Is there a gap in a qubit chain with the moves 001 ↔ 100 and 010 ↔ 011?

Each site of an infinite chain has the states |0⟩, |1⟩, and H = Σhᵢ, where hᵢ acts on 3 consecutive sites as P₁ + P₂ + P₃, with orthogonal projectors on
P₁: 3|001⟩ − 2|100⟩
P₂: 2|010⟩ − |011⟩
P₃: |101⟩
Bound Δ, the infimum of the positive spectrum over all finite defects and domain walls between zero-energy states.

All bounds are rounded outwards (lower ones down, upper ones up). The percentage width comes from the printed bounds, as does the percentage after “at least”, which is rounded down.

Up to period 3, the repeating patterns on which no term acts are 0 and 1.

Upper bounds. H maps a finite defect in such patterns only to other shapes and positions of it, and any positive level among these is at least Δ (z is the Bloch phase per step, tried at ±1). A search of hundreds of defects for low levels gave this example:
- …111 00110011 000… reaches more than 1000 shapes. Keeping 3, 10, 40, 200, 1000 of them, always adding the narrowest neighbour (widths up to 8, 8, 8, 9, 12), and minimizing ⟨H²⟩/⟨H⟩, which ignores zero modes, gives Δ ≤ 1.76, 0.197, 0.151, 0.125, 0.1185, the last at z = 1.

On 4 sites, h₁+h₂ splits the strings on which it acts into connected classes:
0001 0100 0110: [[45,−30,0], [−30,72,−26], [0,−26,13]]/65, characteristic polynomial x(65x² − 130x + 49), eigenvalues 0, (65 − 4√65)/65, (65 + 4√65)/65
0010 0011 1000 1001 1100: [[97,−26,−30,0,0], [−26,58,0,−30,0], [−30,0,20,0,0], [0,−30,0,65,−30], [0,0,0,−30,20]]/65, characteristic polynomial x(10985x⁴ − 43940x³ + 55965x² − 24050x + 2336), eigenvalues 0, 0.135, 0.603, 1.40, 1.86
0101 0111: [[9,−2], [−2,1]]/5, characteristic polynomial 5x² − 10x + 1, eigenvalues (5 − 2√5)/5, (5 + 2√5)/5
1010 1011: [[9,−2], [−2,6]]/5, eigenvalues 1, 2
1101: 1

On 5 sites, h₁+h₂+h₃ has these classes:
the 14 strings connected to 00001: eigenvalues 0.00475, 0.0956, 0.154, 0.436, …
00010 00011 01000 01001 01100 01101: [[97,−26,−30,0,0,0], [−26,58,0,−30,0,0], [−30,0,72,0,−26,0], [0,−30,0,117,−30,−26], [0,0,−26,−30,33,0], [0,0,0,−26,0,78]]/65, eigenvalues 0.104, 0.625, 0.909, 1.18, …
01010 01011 01110 01111: [[13,−2,−2,0], [−2,10,0,−2], [−2,0,1,0], [0,−2,0,1]]/5, characteristic polynomial (5x² − 10x + 1)(5x² − 15x + 2), eigenvalues (5 − 2√5)/5, (15 − √185)/10, (5 + 2√5)/5, (15 + √185)/10
10101 10111: [[14,−2], [−2,6]]/5, characteristic polynomial 5x² − 20x + 16, eigenvalues (10 − 2√5)/5, (10 + 2√5)/5
11010 11011: [[9,−2], [−2,6]]/5, eigenvalues 1, 2
11101: 1

Lower bounds. Let εₘ be the least nonzero level of m consecutive terms with open ends. Terms more than 2 apart commute, so their products are ≥ 0, and ‖h‖ ≤ 1. Squaring the block and adding its translates, as Knabe did, then gives Δ ≥ (mεₘ − 2²)/(m − 2), which no length below makes positive. More flexibly, a semidefinite program makes Σᵢⱼhᵢhⱼ/(m − |i − j|) − γΣhᵢ/m + Y⊗1 − 1⊗Y ≥ 0 on the block, where Y acts on the excited states of m − 1 terms, within each class of strings that they connect. Over all translates Y cancels and only distant products are missing, so H² ≥ γH and Δ ≥ γ.
m | largest matrix | εₘ ≥ | in the class of | unknowns in Y | γ | seconds
3 | 14 | 0.00474 | 00001 | 20 | fails (≈ −0.81) | 0.03
4 | 31 | 0.00675 | 000010 | 143 | 0.0241 | 0.07
5 | 70 | 0.00734 | 0000001 | 676 | 0.0955 | 0.3
6 | 147 | 0.00749 | 00000010 | 3143 | 0.1109 | 8
7 | 310 | 0.00754 | 000000001 | – | not run | 0.06

What mattered at m = 5. Each version of that inequality is limited by a worst block state (uncertified), whose products at distance 0, 1, … add up to about the best γ, in units of its energy. With Y = 0 it has 4, 15, 35, 24, 22% of its energy on successive terms, whereas Y forces equal shares.
version | % of its energy in the leading parts of h | products by distance | γ
Y = 0 | P₂: 55, P₁: 40, P₃: 5 | 1.000, −0.681, −0.625, 0.059, 0.011 | none
no products beyond distance 2 | P₂: 53, P₁: 43, P₃: 4 | 1.000, −0.460, −0.645 | none
full | P₂: 49, P₁: 49, P₃: 2 | 1.0000, −0.4852, −0.5155, 0.0785, 0.0177 | 0.0955

So 0.1109 ≤ Δ ≤ 0.1185, a width of 6.4% of the upper bound. The level ε₇ ≤ 0.00755, with <1, 1, 3, 12, 33, 39, 12% of its energy on successive terms, lies at least 93% below Δ: the ends put it inside the bulk gap.